Handy–Bessis bounds for the potential −10x² on 0 < x < 2

A particle is held in 0 < x < 2 by hard walls, where ψ = 0. It has H = p² + V, with V = −10x² and ħ = 2m = 1. Bound the lowest level, E₀.

Bounds, including derived ones, are rounded outwards (lower ones down, upper ones up). Widths and widening factors come from the printed numbers.

The lowest state has no node, so μₜ = ∫xᵗψ dx are the moments of a positive measure. For a test function h, (H − E)h = R with
  R = −h″ + (−10x² − E)h.
At E = E₀, ∫Rψ dx = −σ₋h(0) − σ₊h(2), where σ₋ = |ψ′| at x = 0 and σ₊ = |ψ′| at x = 2. Taking h = xᵗ gives
  −10μₜ₊₂ − Eμₜ − t(t − 1)μₜ₋₂ + σ₋δₜ₀ + σ₊·2ᵗ = 0
With μ₀ = 1, in terms of E, μ₁, μ₂ and μ₃,
  σ₊ = 0.5Eμ₁ + 5μ₃
  σ₋ = E − 0.5Eμ₁ + 10μ₂ − 5μ₃
  μ₄ = −0.2 + 0.2Eμ₁ − 0.1Eμ₂ + 2μ₃
  μ₅ = −0.6μ₁ + 0.4Eμ₁ + 4μ₃ − 0.1Eμ₃

Their Hankel matrix must be positive, also when weighted by 2x − x². For instance,
  μ₂μ₄ − μ₃² = −0.2μ₂ + 0.2Eμ₁μ₂ − 0.1Eμ₂² + 2μ₂μ₃ − μ₃² ≥ 0
  μ₃μ₅ − μ₄² = −0.04 + 0.08Eμ₁ − 0.04Eμ₂ + 0.8μ₃ − 0.04E²μ₁² + 0.04E²μ₁μ₂ − 0.6μ₁μ₃ − 0.4Eμ₁μ₃ − 0.01E²μ₂² + 0.4Eμ₂μ₃ − 0.1Eμ₃² ≥ 0
Where that fails, some h has R > 0 and is not negative at a wall, which the integral above forbids at E₀. At E = −18,
  h = −x⁴ + 3x³ − 2x² − 0.34x + 0.69
  h″ = −12x² + 18x − 4
  R = 10x⁶ − 30x⁵ + 2x⁴ + 57.4x³ − 30.9x² − 24.12x + 16.42
R is positive for 0 < x < 2, with minimum 0.064 at x ≈ 1.64. As h > 0 too, the local energy E + R/h exceeds E, and E₀ > −18 (Barta).
At E = −14,
  h = −x⁶ + 6.6x⁵ − 16.4x⁴ + 19.5x³ − 11.6x² + 2.78x + 0.041
  h″ = −30x⁴ + 132x³ − 196.8x² + 117x − 23.2
  R = 10x⁸ − 66x⁷ + 150x⁶ − 102.6x⁵ − 83.6x⁴ + 113.2x³ + 33.99x² − 78.08x + 23.774
R is positive for 0 < x < 2, with minimum 0.0095 at x ≈ 1.43. Here h(0) = 0.041 and h(2) = 0.001, and h changes sign at x ≈ 0.821 and just inside the wall. Kept only where h < 0, so that hR < 0, the test function is a trial state of energy below E, so E₀ < −14.
At E = −15.2,
  h = −x⁸ + 23x⁶ − 66x⁵ + 72.6x⁴ − 33.5x³ − 0.8x² + 2.74x + 0.124
  h″ = −56x⁶ + 690x⁴ − 1320x³ + 871.2x² − 201x − 1.6
  R = 10x¹⁰ − 245.2x⁸ + 660x⁷ − 320.4x⁶ − 668.2x⁵ + 421.52x⁴ + 783.4x³ − 884.6x² + 242.648x + 3.4848
R is positive for 0 < x < 2, with minimum 0.043 at x ≈ 1.40. Here h(0) = 0.124 and h(2) = 0.004, and h changes sign at x ≈ 0.480 and just inside the wall, so E₀ < −15.2.
The table has the best bounds found as more moments are used, each with an exactly checked h. Diagonalization guides the search for E. The interval's width is relative to the first excitation energy, E₁ − E₀ ≈ 14.0.

moments up to | matrix size | E₀ | width | seconds
x² | 2 | ≥ −40.1 | — | 0.02
x⁴ | 3 | ≥ −27.2 | — | 0.03
x⁶ | 4 | [−17.6, −3.4] | 1.0 | 0.04
x⁸ | 5 | [−16.9, −14.2] | 0.19 | 0.04
x¹⁰ | 6 | [−15.73, −15.28] | 0.032 | 0.04
x¹² | 7 | [−15.482, −15.433] | 0.0035 | 0.05
x¹⁴ | 8 | [−15.4644, −15.4567] | 5.5×10⁻⁴ | 0.06
x¹⁶ | 9 | [−15.46108, −15.46081] | 1.9×10⁻⁵ | 0.07
x²⁰ | 11 | [−15.4609306, −15.4609298] | 5.7×10⁻⁸ | 0.1

With moments up to x¹⁰: leaving out the matrix weighted by 2x − x² widens the interval to [−16.1, −15.28], by a factor of 1.8.

Let E* be the lowest level for V = −5x². With test functions h,
  R = −h″ + (−5x² − E)h
  −5μₜ₊₂ − Eμₜ − t(t − 1)μₜ₋₂ + σ₋δₜ₀ + σ₊·2ᵗ = 0
  σ₊ = 0.5Eμ₁ + 2.5μ₃
  σ₋ = E − 0.5Eμ₁ + 5μ₂ − 2.5μ₃
  μ₄ = −0.4 + 0.4Eμ₁ − 0.2Eμ₂ + 2μ₃
At E = −5.7,
  h = x⁶ − 5x⁵ + 7x⁴ − x³ − 3.6x² + 3.17x + 0.07
  h″ = 30x⁴ − 100x³ + 84x² − 6x − 7.2
  R = −5x⁸ + 25x⁷ − 29.3x⁶ − 23.5x⁵ + 27.9x⁴ + 78.45x³ − 104.87x² + 24.069x + 7.599
R is positive for 0 < x < 2, with minimum 0.039 at x ≈ 1.68. Also h > 0, so E* > −5.7.
At E = −4.7,
  h = −x⁶ + 6x⁵ − 13.24x⁴ + 14.3x³ − 8.5x² + 1.72x + 0.005
  h″ = −30x⁴ + 120x³ − 158.88x² + 85.8x − 17
  R = 5x⁸ − 30x⁷ + 61.5x⁶ − 43.3x⁵ + 10.272x⁴ − 61.39x³ + 118.905x² − 77.716x + 17.0235
R is positive for 0 < x < 2, with minimum 0.013 at x ≈ 0.619. Here h(0) = 0.005 and h(2) = 0.005, and h changes sign at x ≈ 0.362 and just inside the wall, so E* < −4.7.
Moments up to x²⁰ put E* in [−5.0628074, −5.0628072], and E* − E₀ in [10.3981224, 10.3981234].